Sharing out the kinetic energy in Li₃H₃¹¹⁺ as a triangle with spokes

Nuclei 1–3 (charge 3) are at height z = 0, 0.3 from the z axis, at azimuths 0°, 120° and 240°; nuclei 4–6 (charge 1) are at height z = 0, 0.9 from the z axis, at azimuths 0°, 120° and 240°. They are held fixed. An electron in ℝ³, at distances r₁, …, r₆ from them, has H = −½Δ − 3/r₁ − 3/r₂ − 3/r₃ − 1/r₄ − 1/r₅ − 1/r₆ in atomic units. How well do fragments of fewer than 6 nuclei bound its ground energy E from below?

Bounds are rounded outwards (lower ones down, upper ones up). Gaps, and the percentages of them closed, come from the printed bounds.

The point group D₃h makes the sites within {1–3} and {4–6} equivalent. The distances are
site | to 1 | to 2 | to 3 | to 4 | to 5 | to 6
1 | 0 | 0.520 | 0.520 | 0.6 | 1.08 | 1.08
4 | 0.6 | 1.08 | 1.08 | 0 | 1.56 | 1.56

If H is an average of Hamiltonians with charges on fewer sites, E is at least the average of their ground energies, since H's ground state is a trial state for each of these fragments. If each fragment's weight is shared among its images under D₃h, it's enough to match the total charges 9 on {1–3} and 3 on {4–6}. Single atoms do best with charge 12 each and the weights 3/4 and 1/4, which gives E ≥ −72. For more sites, a search with linear programs picks weights, and charges in steps of 0.5. Pairs are certified in spheroidal coordinates, larger fragments by Birman–Schwinger.

With nearest-neighbour pairs:
−½Δ − 6/r₁ − 6/r₂ (sites 0.520 apart) ≥ −32.20, weight 1/2
−½Δ − 6/r₁ − 6/r₄ (sites 0.6 apart) ≥ −30.08, weight 1/2
The charges add up: (1/2)(12) + (1/2)(6) = 9 on {1–3}; (1/2)(6) = 3 on {4–6}. So E ≥ −(1/2)(32.20) − (1/2)(30.08) ≥ −31.14.

With all pairs:
−½Δ − 6/r₁ − 6/r₂ (sites 0.520 apart) ≥ −32.20, weight 1/2
−½Δ − 6/r₁ − 6/r₅ (sites 1.08 apart) ≥ −23.85, weight 1/2
The charges add up: (1/2)(12) + (1/2)(6) = 9 on {1–3}; (1/2)(6) = 3 on {4–6}. So E ≥ −(1/2)(32.20) − (1/2)(23.85) ≥ −28.03.

With triples:
−½Δ − 3.5/r₁ − 3.5/r₂ − 3.5/r₃ (sites 0.520, 0.520, 0.520 apart) ≥ −22.31, weight 2/5
−½Δ − 4/r₁ − 4/r₂ − 5/r₆ (sites 0.520, 1.08, 1.08 apart) ≥ −22.22, weight 3/5
The charges add up: (2/5)(10.5) + (3/5)(8) = 9 on {1–3}; (3/5)(5) = 3 on {4–6}. So E ≥ −(2/5)(22.31) − (3/5)(22.22) ≥ −22.26.

With quadruples:
−½Δ − 2.5/r₁ − 3/r₂ − 3/r₃ − 3/r₄ (sites 0.520, 0.520, 0.6, 0.520, 1.08, 1.08 apart) ≥ −20.06, weight 1/2
−½Δ − 2.5/r₁ − 3.5/r₂ − 3.5/r₃ − 3/r₄ ≥ −22.87, weight 1/2
The charges add up: (1/2)(8.5) + (1/2)(9.5) = 9 on {1–3}; (1/2)(3) + (1/2)(3) = 3 on {4–6}. So E ≥ −(1/2)(20.06) − (1/2)(22.87) ≥ −21.47.

All 6 nuclei together, with 18 Sturmian shells each, give −21.356 ≤ E ≤ −21.343 in 2.0 s. Gaps are measured from −21.343.
fragments | site sets tried | lower | gap/(−E) | previous gap closed | added time
atoms | 2 | −72 | 237% | – | –
nearest-neighbour pairs | 2 | −31.14 | 46% | 81% | 0.1 s
all pairs | 4 | −28.03 | 31% | 32% | 0.2 s
triples | 6 | −22.26 | 4.3% | 86% | 7.6 s
quadruples | 4 | −21.47 | 0.60% | 86% | 24 s
About 12% of the last gap is slack in the fragments' own floors, judging by uncertified energies.

By weight, the chosen pairs are 0.800 apart, against 0.968 over all 15 pairs. Searching again without one pair and its equivalents takes −28.03 to −43.28 for {1,2} and −29.63 for {1,5}. The pair bound lets each fragment choose its own state, with these uncertified moments:
state | ⟨−½Δ⟩ | ⟨1/r⟩ at 1–3 | ⟨1/r⟩ at 4–6
{1,2}, charges 6, 6 | 16.8 | 4.08 | –
{1,5}, charges 6, 6 | 16.8 | 3.39 | 3.39
all 6 | 7.6 | 2.83 | 1.13
On average they pay 16.8 of kinetic energy for 44.8 of attraction, where the real state pays 7.6 for 28.9.